Proving Temple's hypothesis for ¹A₁g, ³Eu and ¹Eu in Li₄¹⁰⁺ (square, R = 0.8 bohr)

Two electrons move in the continuum around fixed nuclei: Li(1), Li(2), Li(3) and Li(4) go round a square of side R, where R = 0.8. In atomic units Ĥ = h₁ + h₂ + 1/r₁₂, with h = −∇²/2 − 3/r_Li(1) − 3/r_Li(2) − 3/r_Li(3) − 3/r_Li(4). Energies omit the nuclear repulsion, 4·9/0.8 + 2·9/1.1314 ≈ 60.91. The point group is D4h, with Li(1) at (0.57, 0, 0), Li(2) at (0, 0.57, 0), Li(3) at (−0.57, 0, 0) and Li(4) at (0, −0.57, 0). In each of the sectors ¹A₁g (totally symmetric), ³Eu (transforming like x) and ¹Eu, the levels are E₀ ≤ E₁ ≤ …, with each multiplet counted once. How much repulsion must a bound on E₁ keep for Temple's inequality to bound E₀?

Bounds are rounded outwards (lower ones and ρ down, upper ones up). Gaps and widths come from the printed numbers, and the gaps are rounded up.

For a normalized ψ of K symmetrized correlated Gaussians, λ = ⟨Ĥ⟩ is an upper bound and r = (Ĥ − λ)ψ is the residual. If λ < ρ ≤ E₁, then (Ĥ − E₀)(Ĥ − ρ) ≥ 0, which gives Temple's E₀ ≥ λ − ‖r‖²/(ρ − λ). Even with half its kinetic energy, h is certified to stay above −22. So with T the electrons' kinetic energy and any s > 0, Ĥ + c ≥ (T + s)/2 for c = 44 + s/2. Dividing the product by Ĥ + c discounts the residual's short wavelengths, and gives the weighted bound E₀ ≥ λ − μ(ρ + c)/(ρ − λ) for a certified μ ≥ 2⟨r|(T + s)⁻¹|r⟩. Both norms are rounded up far enough to cover the rounding of λ.

The states of h below −6 are counted by the eigenvalues above 1 of its Birman–Schwinger kernel. Expanding that in 1540 Sturmians, with a bound on the rest, shows that eigenvalue number 13 is at most 0.927, so there are only 12: 3×a₁g + 2×eu + b₁g + a₂u + b₂g + eg. Gaussian orbitals |i⟩ approximate those, and a₂u + 2×eu + b₁g + 2×a₁g + b₂g + eg more, marked °, allow for correlation. Bounds on their residuals prove h ≥ Σ eᵢ|i⟩⟨i| − 6(1 − P), where P projects on all 23. These are the main ones used below, with their radius about the centre of charge and their e:

orbital | √⟨r²⟩ | e
1a₁g | 0.586 | −16.914
1eu | 0.712 | −13.524
1b₁g | 0.816 | −10.362
2a₁g | 1.1 | −8.083
2eu | 1.5 | −6.317
3eu° | 0.83 | −4.428
2b₁g° | 1.1 | −4.334
4eu° | 1.3 | −2.481

Without repulsion a configuration has its bare energy, the sum of its e. A state with an electron outside P is only known to lie above −16.914 − 6 = −22.914, a ceiling on every bound from these orbitals. Bazley's projection restores part of the repulsion: by Cauchy–Schwarz, 1/r₁₂ is at least the operator that is (Q r₁₂ Q)⁻¹ on a set Q of configurations and 0 elsewhere, so that replacement lowers every level. A bound is set either by an eigenvalue of the matrix inside Q or by something left outside. Q starts from the lowest two configurations. Each later step adds the lowest one outside if that holds the bound down, and otherwise the one that gains most at that step. The first few give a certificate: with their bare energies D on a diagonal and a rounded matrix M ≥ Q r₁₂ Q, completing squares in D + M⁻¹ − x leaves as many negative ones as there are eigenvalues below x. That is done with the exact M⁻¹ and shown rounded, without terms under 0.0005, and rounding M and x can leave it a little below the table's row for the same configurations. The conclusions use each table's last row, and not these short certificates. Each table also shows how far below λ the two bounds on E₀ fall with that ρ, rounded up.

¹A₁g has 5·6/2 (a₁g⊗a₁g) + 4·5/2 (eu⊗eu) + 2·3/2 (b₁g⊗b₁g) + 2·3/2 (a₂u⊗a₂u) + 2·3/2 (b₂g⊗b₂g) + 2·3/2 (eg⊗eg) = 37 configurations. With K = 128 (51 s), λ = −32.2294561, ‖r‖² = 0.495, s = 10, c = 49 and μ = 6.28×10⁻⁶.

added to Q | its bare energy | ρ set by | ρ | ρ − λ | Temple gap | weighted gap
nothing |  | (1eu)² | −27.048 | 5.1814561 | 0.0956 | 0.0000267
(1a₁g)² | −16.914 − 16.914 = −33.828 | (1eu)² | −27.048 | 5.1814561 | 0.0956 | 0.0000267
(1eu)² | −13.524 − 13.524 = −27.048 | Q's matrix | −25.823 | 6.4064561 | 0.0773 | 0.0000228
(1b₁g)² | −10.362 − 10.362 = −20.724 | Q's matrix | −25.761 | 6.4684561 | 0.0766 | 0.0000226
1eu 2eu | −13.524 − 6.317 = −19.841 | Q's matrix | −25.726 | 6.5034561 | 0.0762 | 0.0000225
1eu 4eu° | −13.524 − 2.481 = −16.005 | Q's matrix | −25.697 | 6.5324561 | 0.0758 | 0.0000225
1b₁g 2b₁g° | −10.362 − 4.334 = −14.696 | Q's matrix | −25.680 | 6.5494561 | 0.0756 | 0.0000224
all 37 |  | Q's matrix | −25.576 | 6.6534561 | 0.0744 | 0.0000222

Dropping the repulsion already gives ρ > λ. For the first three, with x = −25.762:

rows of M | rows of M⁻¹, to four decimals | diagonal of D + M⁻¹ − x
0.764  −0.226  −0.023 | 1.4262  0.3856  0.1088 | −6.6398
−0.226  0.896  −0.213 | 0.3856  1.2765  0.2659 | −0.0095
−0.023  −0.213  1.056 | 0.1088  0.2659  1.0030 | 6.0410

The quadratic form is about −6.640(v₁ − 0.058v₂ − 0.016v₃)² + 6.043(v₃ + 0.045v₂)² + 0.0007v₂². Outside Q nothing is below 1a₁g 2a₁g at −24.997, so E₁ ≥ −25.762, against the table's −25.761.

³Eu has 5·4 (a₁g⊗eu) + 4·2 (eu⊗b₁g) + 4·2 (eu⊗b₂g) + 2·2 (a₂u⊗eg) = 40 configurations. With K = 256 (88 s), λ = −29.3400199, ‖r‖² = 0.449, s = 10, c = 49 and μ = 6.17×10⁻⁶.

added to Q | its bare energy | ρ set by | ρ | ρ − λ | Temple gap | weighted gap
nothing |  | 1eu 1b₁g | −23.886 | 5.4540199 | 0.0824 | 0.0000285
1a₁g 1eu | −16.914 − 13.524 = −30.438 | 1eu 1b₁g | −23.886 | 5.4540199 | 0.0824 | 0.0000285
1eu 1b₁g | −13.524 − 10.362 = −23.886 | 1a₁g 2eu | −23.231 | 6.1090199 | 0.0735 | 0.0000261
1a₁g 2eu | −16.914 − 6.317 = −23.231 | Q's matrix | −22.999 | 6.3410199 | 0.0709 | 0.0000253
1eu 2b₁g° | −13.524 − 4.334 = −17.858 | Q's matrix | −22.982 | 6.3580199 | 0.0707 | 0.0000253
1b₁g 3eu° | −10.362 − 4.428 = −14.790 | Q's matrix | −22.967 | 6.3730199 | 0.0705 | 0.0000253
1b₁g 2eu | −10.362 − 6.317 = −16.679 | Q's matrix | −22.959 | 6.3810199 | 0.0704 | 0.0000252
all 40 |  | Q's matrix | −22.923 | 6.4170199 | 0.0700 | 0.0000251

Dropping the repulsion already gives ρ > λ. For the first three, with x = −23.001:

rows of M | rows of M⁻¹, to four decimals | diagonal of D + M⁻¹ − x
1.012  −0.129  −0.131 | 1.0139  0.1126  0.0879 | −6.4231
−0.129  1.147  0.018 | 0.1126  0.8845  −0.0008 | −0.0005
−0.131  0.018  1.488 | 0.0879  −0.0008  0.6798 | 0.4498

The quadratic form is about −6.423(v₁ − 0.018v₂ − 0.014v₃)² + 0.451(v₃ + 0.002v₂)² + 0.0015v₂². Outside Q nothing is below the ceiling at −22.914, so E₁ ≥ −23.001, against the table's −22.999.

¹Eu has 5·4 (a₁g⊗eu) + 4·2 (eu⊗b₁g) + 4·2 (eu⊗b₂g) + 2·2 (a₂u⊗eg) = 40 configurations. With K = 256 (86 s), λ = −28.6431610, ‖r‖² = 0.591, s = 10, c = 49 and μ = 7.79×10⁻⁶.

added to Q | its bare energy | ρ set by | ρ | ρ − λ | Temple gap | weighted gap
nothing |  | 1eu 1b₁g | −23.886 | 4.7571610 | 0.125 | 0.0000412
1a₁g 1eu | −16.914 − 13.524 = −30.438 | 1eu 1b₁g | −23.886 | 4.7571610 | 0.125 | 0.0000412
1eu 1b₁g | −13.524 − 10.362 = −23.886 | 1a₁g 2eu | −23.231 | 5.4121610 | 0.110 | 0.0000371
1a₁g 2eu | −16.914 − 6.317 = −23.231 | ceiling | −22.914 | 5.7291610 | 0.104 | 0.0000355

Dropping the repulsion already gives ρ > λ. For the first three, with x = −22.628:

rows of M | rows of M⁻¹, to four decimals | diagonal of D + M⁻¹ − x
0.693  −0.177  −0.152 | 1.5602  0.3240  0.1570 | −6.2498
−0.177  0.845  0.015 | 0.3240  1.2509  0.0206 | −0.0071
−0.152  0.015  1.480 | 0.1570  0.0206  0.6916 | 0.0886

The quadratic form is about −6.250(v₁ − 0.052v₂ − 0.025v₃)² + 0.0925(v₃ + 0.311v₂)² + 0.0008v₂². Outside Q nothing is below the ceiling at −22.914, so E₁ ≥ −22.914.

Below, E₀ is enclosed by λ and the smallest gap. Separate Ritz calculations bound E₁ from above. The width of E₀'s enclosure is given relative to the ionization energy (the ion's ground energy, from a separate trial function, less this level's upper bound: −16.913 + 32.229 = 15.316 for ¹A₁g, −16.913 + 29.340 = 12.427 for ³Eu, −16.913 + 28.643 = 11.730 for ¹Eu).

sector | leading configurations of E₀ → E₁ (uncertified) | E₀ | width | E₁ | E₁ − E₀
¹A₁g | (1a₁g)² (99%) → (1eu)² (97%) | [−32.2294783, −32.2294561] | 0.00014% | [−25.576, −25.444] | [6.653, 6.786]
³Eu | 1a₁g 1eu (over 99%) → 1eu 1b₁g (over 99%) | [−29.3400450, −29.3400199] | 0.00020% | [−22.923, −22.898] | [6.417, 6.443]
¹Eu | 1a₁g 1eu (98%) → not identified | [−28.6431965, −28.6431610] | 0.00030% | [−22.914, −22.460] | [5.729, 6.184]

The second Ritz value of ψ's Gaussians, −22.892 in ³Eu and −22.428 in ¹Eu, is above E₁ and would be a false ρ. The lowest triplet is ³Eu, as the same methods give ³B₁g ≥ −26.133, ³A₂g ≥ −25.904, ³A₂u ≥ −25.566 and at least −24.061 in every other sector.